Effective mass along ∇x from the ground state's density, in an orthorhombic lattice with space group Pbcm

In the infinite continuum, H = −∇² + (∇²√ρ)/√ρ has ground state √ρ, where

ρ = 1 − 0.5 C₁ + 0.4 C₂ − 0.5 C₃
C₁ = cos x
C₂ = sin x sin y
C₃ = sin x cos y sin z

The coordinates are the phases of the reciprocal basis vectors, in which ∇² = ∂x² + 1.5∂y² + 2∂z². For small k along ∇x the lowest band is φ|k|². Bound φ = m/m*, which is also a mean-field condensate's superfluid fraction at this density.

Bounds are rounded outwards (lower ones down, upper ones up). Percentages come from the printed numbers.

For periodic u, the state √ρ exp(iκ(x + u)) has energy κ²J, where J = ⟨ρ|∇(x + u)|²⟩ is a mean over the cell. The best u is exact to order κ², so φ = min J. Subdividing the cell proves 0.18 ≤ ρ ≤ 1.82, so φ ≥ 0.18. By Cauchy–Schwarz, any conserved current also gives a lower bound. A uniform one gives φ ≥ 1/⟨1/ρ⟩ ≥ 0.76, and straight streamlines (Leggett) the mean of each line's harmonic mean, φ ≥ 0.77. At fixed x, ρ averages to 1 − 0.5 cos x, so the best u(x) gives the harmonic mean of that, φ ≤ 0.87.

Any u has a residual r = ∇·ρ∇(x + u), and correcting it would lower J by exactly ⟨r (−∇·ρ∇)⁻¹ r⟩. Replacing ρ there by its extremes puts the minimum between J − R/0.18 and J − R/1.82, where R = ⟨r (−∇²)⁻¹ r⟩. These twelve waves are needed, with −∇²f = tf:

wave | t | mean square
f₁ = sin x | 1 | 1/2
f₂ = cos x sin y | 2.5 | 1/4
f₃ = cos x cos y sin z | 4.5 | 1/8
f₄ = sin y | 1.5 | 1/2
f₅ = cos y sin z | 3.5 | 1/4
f₆ = sin 2x | 4 | 1/2
f₇ = cos 2x sin y | 5.5 | 1/4
f₈ = cos 2x cos y sin z | 7.5 | 1/8
f₉ = sin 2x cos 2y | 10 | 1/4
f₁₀ = sin 2x sin 2y sin z | 12 | 1/8
f₁₁ = sin 2x cos 2z | 12 | 1/4
f₁₂ = sin 2x cos 2y cos 2z | 18 | 1/8

∇x·∇C₁ = −f₁, ∇x·∇C₂ = f₂ and ∇x·∇C₃ = f₃. So u = 0 has r = 0.5 f₁ + 0.4 f₂ − 0.5 f₃ and R = 0.5²×(1/2)/1 + 0.4²×(1/4)/2.5 + 0.5²×(1/8)/4.5 ≈ 0.1479, giving 0.17 ≤ φ ≤ 0.92, which gains nothing from below. Next vary u in f₁, f₂ and f₃.

−∇·(C₁∇f₁) = f₆
−∇·(C₂∇f₁) = −f₇
−∇·(C₃∇f₁) = −f₈
−∇·(C₁∇f₂) = (3/4) f₄ + (7/4) f₇
−∇·(C₂∇f₂) = (1/2) f₆ − (5/4) f₉
−∇·(C₃∇f₂) = (5/4) f₁₀
−∇·(C₁∇f₃) = (7/4) f₅ + (11/4) f₈
−∇·(C₂∇f₃) = (7/4) f₁₀
−∇·(C₃∇f₃) = (1/4) f₆ + (5/8) f₉ − (3/4) f₁₁ − (9/8) f₁₂

With coefficients c₁, c₂ and c₃, J = 1 − 0.5 c₁ − 0.2 c₂ + 0.125 c₃ + 0.5 c₁² + 0.625 c₂² + 0.5625 c₃². Near its minimum, u = 0.5 f₁ + 0.16 f₂ − 0.11 f₃ has J ≈ 0.8521 and
r = −0.005 f₃ + 0.06 f₄ − 0.09625 f₅ + 0.20425 f₆ + 0.34 f₇ − 0.40125 f₈ + 0.045625 f₉ + 0.177 f₁₀ + 0.04125 f₁₁ + 0.061875 f₁₂.
Then R ≈ 0.01546 (its largest parts being 34% from f₇, 34% from f₆ and 17% from f₈), so 0.766 ≤ φ ≤ 0.844. The best u has the symmetry of ∇x·∇ρ, and all such waves up to a cutoff give:

symmetrized waves in u | J ≤ | φ ≥ | φ ≤ | width/(1 − φ) | time
6 with t ≤ 4.5 | 0.845 | 0.790 | 0.840 | 30% | 0.9 ms
14 with t ≤ 10 | 0.836 | 0.822 | 0.834 | 7.2% | 0.7 ms
31 with t ≤ 17.5 | 0.8326 | 0.8311 | 0.8324 | 0.77% | 6 ms
71 with t ≤ 33 | 0.83223 | 0.83209 | 0.83222 | 0.077% | 3 ms
157 with t ≤ 58 | 0.8321938 | 0.8321865 | 0.8321931 | 0.0039% | 7 ms
347 with t ≤ 102 | 0.83219187 | 0.83219162 | 0.83219185 | 0.00014% | 22 ms

So 1.20164599 ≤ m*/m ≤ 1.20164633. Second order in ρ − 1 gives 1 − 0.1479, which is provably too high, by about 12% of 1 − φ. Along ∇y, φ lies in [0.961, 0.962], so that direction is lighter. Along ∇z, φ lies in [0.984, 0.985], so that direction is lighter.

Changing the modulation gives:

ρ | second order | certified φ
1 − 0.25 C₁ + 0.2 C₂ − 0.25 C₃ | 0.963 | [0.961, 0.962]
1 + 0.4 C₂ − 0.5 C₃ | 0.977 | [0.976, 0.977]
1 − 0.5 C₁ − 0.5 C₃ | 0.868 | [0.855, 0.856]
1 − 0.5 C₁ + 0.4 C₂ | 0.859 | [0.843, 0.844]